26 free fermions in a floor plan of ten rectangles

· A B ·
C D E F
G H I J

The lettered columns are 3, 1, 1 and 2 wide, and the rows, from the top, 2, 1 and 3 high. Spinless fermions fill the lowest 26 levels λₙ of the continuum −∇² in their union, which has hard walls. Bound each level and the total energy. Do these levels obey Pólya's conjecture?

Bounds are rounded outwards (lower ones down, upper ones up), and the levels' ratios to Pólya's bound are rounded down. Gaps and percentages come from the printed bounds.

With area 32, the Li–Yau bound on the sum is 2π×26²/32 ≥ 132.7. Cutting the region into rectangles, and freeing each side that isn't entirely wall, lowers every level. A rectangle's levels are π² times the sum of (half-waves/length)² along x and y:

piece | size | hard on | levels/π²
AB | 2×2 | left, right, top | (1/2)² + (1/4)² = 5/16; (1/2)² + (3/4)² = 13/16; 1 + (1/4)² = 17/16; too high: 1 + (3/4)² = 25/16
CDEFGHIJ | 7×4 | left, right, bottom | (1/7)² + (1/8)² = 113/3136; (2/7)² + (1/8)² = 305/3136; (1/7)² + (3/8)² = 505/3136; (3/7)² + (1/8)² = 625/3136; (2/7)² + (3/8)² = 697/3136; (3/7)² + (3/8)² = 1017/3136; (4/7)² + (1/8)² = 1073/3136; (1/7)² + (5/8)² = 1289/3136; (4/7)² + (3/8)² = 1465/3136; (2/7)² + (5/8)² = 1481/3136; (5/7)² + (1/8)² = 1649/3136; (3/7)² + (5/8)² = 1801/3136; (5/7)² + (3/8)² = 2041/3136; (4/7)² + (5/8)² = 2249/3136; (6/7)² + (1/8)² = 2353/3136; (1/7)² + (7/8)² = 2465/3136; (2/7)² + (7/8)² = 2657/3136; (6/7)² + (3/8)² = 2745/3136; (5/7)² + (5/8)² = 2825/3136; (3/7)² + (7/8)² = 2977/3136; 1 + (1/8)² = 65/64; (4/7)² + (7/8)² = 3425/3136; (6/7)² + (5/8)² = 3529/3136; too high: 1 + (3/8)² = 73/64

Hard partitions raise every level:

piece | size | levels/π²
AB | 2×2 | (1/2)² + (1/2)² = 1/2; (1/2)² + 1 = 5/4; 1 + (1/2)² = 5/4; too high: 1 + 1 = 2
CDEFGHIJ | 7×4 | (1/7)² + (1/4)² = 65/784; (2/7)² + (1/4)² = 113/784; (3/7)² + (1/4)² = 193/784; (1/7)² + (1/2)² = 53/196; (2/7)² + (1/2)² = 65/196; (4/7)² + (1/4)² = 305/784; (3/7)² + (1/2)² = 85/196; (5/7)² + (1/4)² = 449/784; (4/7)² + (1/2)² = 113/196; (1/7)² + (3/4)² = 457/784; (2/7)² + (3/4)² = 505/784; (3/7)² + (3/4)² = 585/784; (5/7)² + (1/2)² = 149/196; (6/7)² + (1/4)² = 625/784; (4/7)² + (3/4)² = 697/784; (6/7)² + (1/2)² = 193/196; (1/7)² + 1 = 50/49; 1 + (1/4)² = 17/16; (5/7)² + (3/4)² = 841/784; (2/7)² + 1 = 53/49; (3/7)² + 1 = 58/49; 1 + (1/2)² = 5/4; (6/7)² + (3/4)² = 1017/784; too high: (4/7)² + 1 = 65/49

Crouzeix–Raviart levels μₙ on triangles of diameter at most h give 1/λₙ ≤ 1/μₙ + (0.1893h)² (Liu). This proves λ₂₈ ≥ 13.3, which lets the Lehmann–Goerisch method turn 27 piecewise polynomial Ritz functions into lower bounds. Level by level, there are four lower bounds and two upper ones:

n | ≥ cut | ≥ enclosing 7×6 box | ≥ Liu | ≥ Lehmann | ≤ Ritz | ≤ partitioned
1 | 0.35 | 0.47 | 0.75 | 0.75897 | 0.75898 | 0.82
2 | 0.95 | 1.07 | 1.40 | 1.40559 | 1.40560 | 1.43
3 | 1.58 | 1.29 | 2.21 | 2.22408 | 2.22409 | 2.43
4 | 1.96 | 1.90 | 2.45 | 2.46648 | 2.46649 | 2.67
5 | 2.19 | 2.08 | 3.16 | 3.18027 | 3.18028 | 3.28
6 | 3.08 | 2.66 | 3.59 | 3.60578 | 3.60579 | 3.84
7 | 3.20 | 2.90 | 3.85 | 3.86791 | 3.86792 | 4.29
8 | 3.37 | 3.27 | 4.32 | 4.34232 | 4.34233 | 4.94
9 | 4.05 | 3.49 | 5.44 | 5.47409 | 5.47410 | 5.66
10 | 4.61 | 4.28 | 5.57 | 5.61035 | 5.61037 | 5.70
11 | 4.66 | 4.31 | 5.64 | 5.67556 | 5.67557 | 5.76
12 | 5.18 | 4.58 | 6.21 | 6.25680 | 6.25682 | 6.36
13 | 5.66 | 5.19 | 6.94 | 7.00297 | 7.00299 | 7.37
14 | 6.42 | 5.30 | 7.38 | 7.43369 | 7.43371 | 7.51
15 | 7.07 | 5.69 | 7.76 | 7.82413 | 7.82414 | 7.87
16 | 7.40 | 6.13 | 8.01 | 8.07887 | 8.07890 | 8.78
17 | 7.75 | 6.19 | 8.78 | 8.86417 | 8.86422 | 9.72
18 | 8.01 | 7.05 | 9.58 | 9.67765 | 9.67771 | 10.08
19 | 8.36 | 7.50 | 9.83 | 9.95036 | 9.95046 | 10.49
20 | 8.63 | 7.52 | 10.29 | 10.40967 | 10.40974 | 10.59
21 | 8.89 | 7.60 | 10.38 | 10.49483 | 10.49491 | 10.68
22 | 9.36 | 7.65 | 10.66 | 10.77825 | 10.77835 | 11.69
23 | 10.02 | 8.34 | 11.17 | 11.30733 | 11.30747 | 12.34
24 | 10.48 | 8.66 | 11.69 | 11.82846 | 11.82872 | 12.34
25 | 10.77 | 9.42 | 12.19 | 12.33652 | 12.33705 | 12.34
26 | 11.10 | 9.71 | 12.57 | 12.72455 | 12.72596 | 12.81

Below, bracketing sums the cut and partitioned columns, and the finer Liu row and the last row sum theirs. The other rows are separate runs. Rows with a polynomial degree use Lehmann–Goerisch and Ritz, on meshes that are plain or graded towards the re-entrant corners. Liu's totals are compared with the last upper bound.

method | size | total ≥ | total ≤ | gap/upper | time
bracketing | 2 and 2 pieces | 155 | 192 | 19% | –
Liu, h = 0.56 | 786 edges | 160.8 | – | 12% | 0.1 s
Liu, h = 0.14 | 12936 edges | 181.8 | – | 0.97% | 4.1 s
degree 2 | 243 functions | no bound, as Ritz value 27 is 13.97 | 190.0 | – | 30 ms
degree 3 | 568 functions | 179.9 | 184.0 | 2.2% | 90 ms
degree 3, graded | 772 functions | 180.9 | 183.9 | 1.6% | 0.1 s
degree 5, graded | 2786 functions | 183.5796 | 183.5827 | 0.0017% | 0.4 s

Pólya's λₙ ≥ 4πn/32 holds for all 26: in order, the levels are at least 1.93, 1.78, 1.88, 1.57, 1.61, 1.53, 1.40, 1.38, 1.54, 1.42, 1.31, 1.32, 1.37, 1.35, 1.32, 1.28, 1.32, 1.36, 1.33, 1.32, 1.27, 1.24, 1.25, 1.25, 1.25, 1.24 times as high. Summed, it would give 137.8, or 75% of the last upper bound.